Order of two Bloch levels at Γ in a face-centred cubic lattice with space group F4̄3m

A particle in the infinite continuum has H = −∇² + V, with

V = −1.5 C₁ + C₂ − 0.5 C₃
C₁ = cos x cos y cos z
C₂ = sin x sin y sin z
C₃ = sin 2x sin 2y sin 2z

Lengths are in units of a/2π and energies of (2πħ/a)²/2m, for a cube of side a. Reciprocal vectors G = (h, j, l) have integer entries that are all even or all odd, and |G|² = h² + j² + l².

At Bloch vector k = (0, 0, 0), sector A is even under (x, y, z) → (−z, y, −x) and (y, z, x). Sector B is odd under (−y, −x, z) and (y, −x, −z). Bound their lowest levels, E_A and E_B, and Δ = E_B − E_A.

Bounds are rounded outwards (lower ones down, upper ones up), and each term in a sum's upper bound is rounded up. Percentages, and bounds on Δ for this V, come from the printed numbers.

Term by term V ≥ −(1.5×1 + 1×1 + 0.5×1) = −3, and subdividing the cell proves V ≥ v = −1.51.

Sector A has symmetrized waves of kinetic energy 0, 3, 3, …, of which four are needed.

function | kinetic energy t | mean square
f₁ = 1 | 0 | 1
f₂ = cos x cos y cos z | 3 | 1/8
f₃ = sin x sin y sin z | 3 | 1/8
f₄ = sin 2x sin 2y sin 2z | 12 | 1/8

C₁f₁ = f₂
C₂f₁ = f₃
C₃f₁ = f₄
Vf₁ = −1.5 f₂ + f₃ − 0.5 f₄

So f₁ has energy θ = 0, and squared couplings (after normalization) w₂ = 1.5²/8 = 0.28125, w₃ = 1²/8 = 0.125 and w₄ = 0.5²/8 = 0.03125. Orthogonal to f₁, H ≥ t + v ≥ 3 − 1.51 = 1.49. By the Schur complement, any E below 1.49 with Σ w/(t + v − E) ≤ θ − E is a lower bound. At E = −0.24 the sum is 0.40625/1.73 + 0.03125/10.73 ≤ 0.235 + 0.003 = 0.238, and θ − E = 0.24, so E_A ≥ −0.24. Temple's inequality, with variance Σw = 0.4375 and the second level at least 1.49, gives 0 − 0.4375/1.49 ≥ −0.30. V averages 0 in f₂, so f₁ + u f₂ has energy (−0.375 u + 0.375 u²)/(1 + 0.125 u²), and u = 0.49 gives E_A ≤ −0.09.

Sector B starts at t = 4, 8, 11, …, of which four are needed.

function | t | mean square
g₁ = cos 2x − cos 2y | 4 | 1
g₂ = cos 3x cos y cos z − cos x cos 3y cos z | 11 | 1/4
g₃ = sin 3x sin y sin z − sin x sin 3y sin z | 11 | 1/4
g₄ = sin 4x sin 2y sin 2z − sin 2x sin 4y sin 2z | 24 | 1/4

C₁g₁ = (1/2) g₂
C₂g₁ = (1/2) g₃
C₃g₁ = (1/2) g₄
Vg₁ = −0.75 g₂ + 0.5 g₃ − 0.25 g₄

Here θ = 4, and w₂ = 0.75²/4 = 0.140625, w₃ = 0.5²/4 = 0.0625 and w₄ = 0.25²/4 = 0.015625. E must stay below 8 − 1.51 = 6.49. At E = 3.962 the sum is 0.203125/5.528 + 0.015625/18.528 ≤ 0.0368 + 0.0009 = 0.0377, and θ − E = 0.038, so E_B ≥ 3.962. Temple's inequality, with variance Σw = 0.21875, gives 4 − 0.21875/2.49 ≥ 3.912. V averages 0 in g₂, so g₁ + u g₂ has energy (4 − 0.375 u + 2.75 u²)/(1 + 0.25 u²), and u = 0.11 gives E_B ≤ 3.980.

So far 4.052 ≤ Δ ≤ 4.22, which already puts A lower. Now let P project on a sector's n functions of least kinetic energy, listed above or not. Ritz's upper bound ignores the rest. Schur's lower bound keeps the couplings to them, but lowers V to −1.51 among them. Aronszajn's lowers W = V + 1.51 ≥ 0 to WP(PWP)⁻¹PW, and also bounds the second level, which Temple's inequality needs.

sector | n | Ritz (upper) | Schur | Aronszajn | Temple | (upper − best lower)/splitting | time
A | 1 | 0.00 | −0.24 | −0.21 | −0.30 | 5.1% | 5 ms
A | 3 | −0.1275 | −0.1327 | −0.1323 | −0.1426 | 0.12% | 5 ms
A | 7 | −0.1300 | −0.1318 | −0.1318 | −0.1371 | 0.044% | 5 ms
A | 19 | −0.13155674 | −0.13155691 | −0.13155691 | −0.13155874 | 4.1×10⁻⁶% | 6 ms
B | 1 | 4.000 | 3.962 | 3.963 | 3.912 | 0.90% | 4 ms
B | 4 | 3.97133 | 3.97057 | 3.97057 | 3.96793 | 0.019% | 4 ms
B | 10 | 3.97126 | 3.97057 | 3.97058 | 3.96810 | 0.017% | 4 ms
B | 24 | 3.97062912 | 3.97062837 | 3.97062837 | 3.97062213 | 1.8×10⁻⁵% | 6 ms

Hence 4.10218511 ≤ Δ ≤ 4.10218603, and A is lower. Among all the levels at this k (uncertified), E_A is band 1 and E_B is shared by bands 10 and 11.

First-order perturbation theory gives Δ = 4. Second order gives 0 − 0.40625/3 − 0.03125/12 ≈ −0.13802 for A, which is provably too low, by about 0.16% of |Δ|. For B it gives 4 − 0.203125/7 − 0.015625/20 ≈ 3.97020, which is provably too low, by about 0.010% of |Δ|.

By Hellmann–Feynman, ⟨C⟩ is a level's slope in that term's amplitude. Every term has mean 0 in f₁ and g₁. The means in the converged states are uncertified, and the last column is proved.

term | mean in state A | in state B | Δ without the term
C₁ | 0.12 | 0.03 | [4.03, 4.04]
C₂ | −0.07 | −0.02 | [4.07, 4.08]
C₃ | 0.004 | 0.002 | [4.10, 4.11]